Limits on short-range order in an alloy on the checkerboard lattice

The infinite checkerboard lattice consists of the integer points (x, y) with x + y odd, with metric R² = x² + y². Only symmetries that also keep the grid of points with x and y both even count. A fraction θ of the sites hold solute atoms (n = 1), and the rest host atoms (n = 0). Each symmetry class of pairs has a mean P = ⟨nᵢnⱼ⟩ and a Warren–Cowley parameter α = (P − θ²)/(θ − θ²).

class | R² | example | pairs per site
1 | 2 | (1,0) to (0,1) | 2
2 | 4 | (−1,0) to (1,0) | 1
2′ | 4 | (0,1) to (2,1) | 1

Bound α₂′ from both sides, over all arrangements with (θ, α₁, α₂) = (2/5, 0.25, 0.25), (1/2, −0.75, 0.5), (1/3, −0.35, 0.6) or (1/4, −0.05, 0.5).

An inequality that holds in every state of a small cluster can be averaged over all the cluster's symmetry images. That makes it a linear constraint on the moments (θ, P₁, P₂, P₂′) in any configuration, periodic or not. Below, a, b, c, … are the values on a cluster's sites, in order, and brackets give the classes of their pairs. Coexisting domains of periodic structures attain any weighted mean of their moments.

For (2/5, 0.25, 0.25), P = (4 + 6α)/25.
Trivially P₁ ≥ 0, so α₁ ≥ −2/3. Let I be solute atoms only where y ≡ 1 mod 4 (4-site cell), with moments (1/4, 0, 0, 1/4). Let II be solute atoms only where x ≡ 1 mod 2 (2-site cell), with moments (1/2, 0, 1/2, 1/2). The mixture (2/5) I + (3/5) II attains it.
On the pair a (1,0), b (0,1) [in class 1], L₁ = ⟨b(1−a)⟩ = θ − P₁ ≥ 0.
P₁ = θ − L₁ ≤ 2/5, so α₁ ≤ 1. Let III be the pure host, with moments (0, 0, 0, 0). Let IV be the pure solute, with moments (1, 1, 1, 1). The mixture (3/5) III + (2/5) IV attains it.

Now fix α₁ = 0.25, so that P₁ = 11/50.
On the right triangle a (−1,0), b (1,0), c (0,1) [ac, bc in class 1; ab in 2], the integer N = a+b−c has ⟨N⟩ = θ and ⟨N²⟩ = 3θ − 4P₁ + 2P₂, so N(N−1) ≥ 0 gives L₂ = θ − 2P₁ + P₂ ≥ 0.
P₂ = 2P₁ + L₂ − θ ≥ 1/25, so α₂ ≥ −1/2. Let V be solute atoms only where x − y ≡ 1 mod 4 (4-site √2×√2 cell), with moments (1/2, 1/4, 0, 0). The mixture (6/25) III + (18/25) V + (1/25) IV attains it.
On (−1,0), (1,0) [in class 2], L₃ = ⟨b(1−a)⟩ = θ − P₂ ≥ 0.
P₂ = θ − L₃ ≤ 2/5, so α₂ ≤ 1. The mixture (21/50) III + (9/25) II + (11/50) IV attains it.

Now fix α₂ = 0.25, so that P₁ = 11/50 and P₂ = 11/50.
On (1,0), (0,1), (2,1) [ab, ac in 1; bc in 2′], (b+c−a)(b+c−a−1) ≥ 0 gives L₄ = θ − 2P₁ + P₂′ ≥ 0.
P₂′ = 2P₁ + L₄ − θ ≥ 1/25, so α₂′ ≥ −1/2. Let VI be solute atoms only at (1,0), (3,0), (0,1), (0,3), with periods (4,0), (0,4) (8-site 2×2 cell), with moments (1/2, 1/4, 1/2, 0). The mixture (6/25) III + (9/25) V + (9/25) VI + (1/25) IV attains it.
On (0,1), (2,1) [in class 2′], L₅ = ⟨b(1−a)⟩ = θ − P₂′ ≥ 0.
P₂′ = θ − L₅ ≤ 2/5, so α₂′ ≤ 1. Let VII be solute atoms only at (1,0), (0,1), (2,1), (1,2), with periods (4,0), (0,4) (8-site 2×2 cell), with moments (1/2, 1/4, 0, 1/2). The mixture (33/100) III + (9/50) II + (9/25) VII + (13/100) IV attains it. These bounds on α₂′ span 90% of a lone pair's range, −2/3 to 1.

For (1/2, −0.75, 0.5), P = (1 + α)/4, so P₁ = 1/16 and P₂ = 3/8.
On the sites of L₄, (a+b+c−1)(a+b+c−2) ≥ 0 gives L₆ = 1 − 3θ + 2P₁ + P₂′ ≥ 0.
P₂′ = 3θ + L₆ − 1 − 2P₁ ≥ 3/8, so α₂′ ≥ 1/2. The mixture (3/4) II + (1/4) V attains it.
P₂′ = θ − L₅ ≤ 1/2, so α₂′ ≤ 1. The mixture (3/4) II + (1/4) VII attains it. These bounds on α₂′ span 25% of a lone pair's range, −1 to 1. They rule out α₂′ = 0.

For (1/3, −0.35, 0.6), P = (1 + 2α)/9, so P₁ = 1/30 and P₂ = 11/45.
On the square a (1,0), b (0,1), c (2,1), d (1,2) [ab, ac, bd, cd in 1; ad, bc in 2′], N = a+b+c+d has ⟨N⟩ = 4θ and ⟨N²⟩ = 4θ + 8P₁ + 4P₂′, so (N−1)(N−2) ≥ 0 gives L₇ = 1 − 4θ + 4P₁ + 2P₂′ ≥ 0.
P₂′ = (4θ + L₇ − 1 − 4P₁)/2 ≥ 1/10, so α₂′ ≥ −1/20. Let VIII be solute atoms only at (1,0), with periods (2,2), (2,−2) (4-site √2×√2 cell), with moments (1/4, 0, 0, 0). Let IX be solute atoms only where y ≡ 0 mod 4 (4-site cell), with moments (1/4, 0, 1/4, 0). The mixture (16/45) VIII + (14/45) IX + (1/5) II + (2/15) VI attains it.
P₂′ = θ − L₅ ≤ 1/3, so α₂′ ≤ 1. The mixture (13/45) III + (4/45) I + (22/45) II + (2/15) VII attains it. These bounds on α₂′ span 70% of a lone pair's range, −1/2 to 1.

For (1/4, −0.05, 0.5), P = (1 + 3α)/16, so P₁ = 17/320 and P₂ = 5/32.
Trivially P₂′ ≥ 0, so α₂′ ≥ −1/3. The mixture (17/80) III + (3/8) VIII + (1/5) IX + (17/80) VI attains it.
P₂′ = θ − L₅ ≤ 1/4, so α₂′ ≤ 1. The mixture (81/160) III + (3/10) II + (3/16) VII + (1/160) IV attains it. These bounds on α₂′ span 100% of a lone pair's range, −1/3 to 1.

The searches whose results were kept took under 0.01 s, with candidate clusters and inequalities already listed.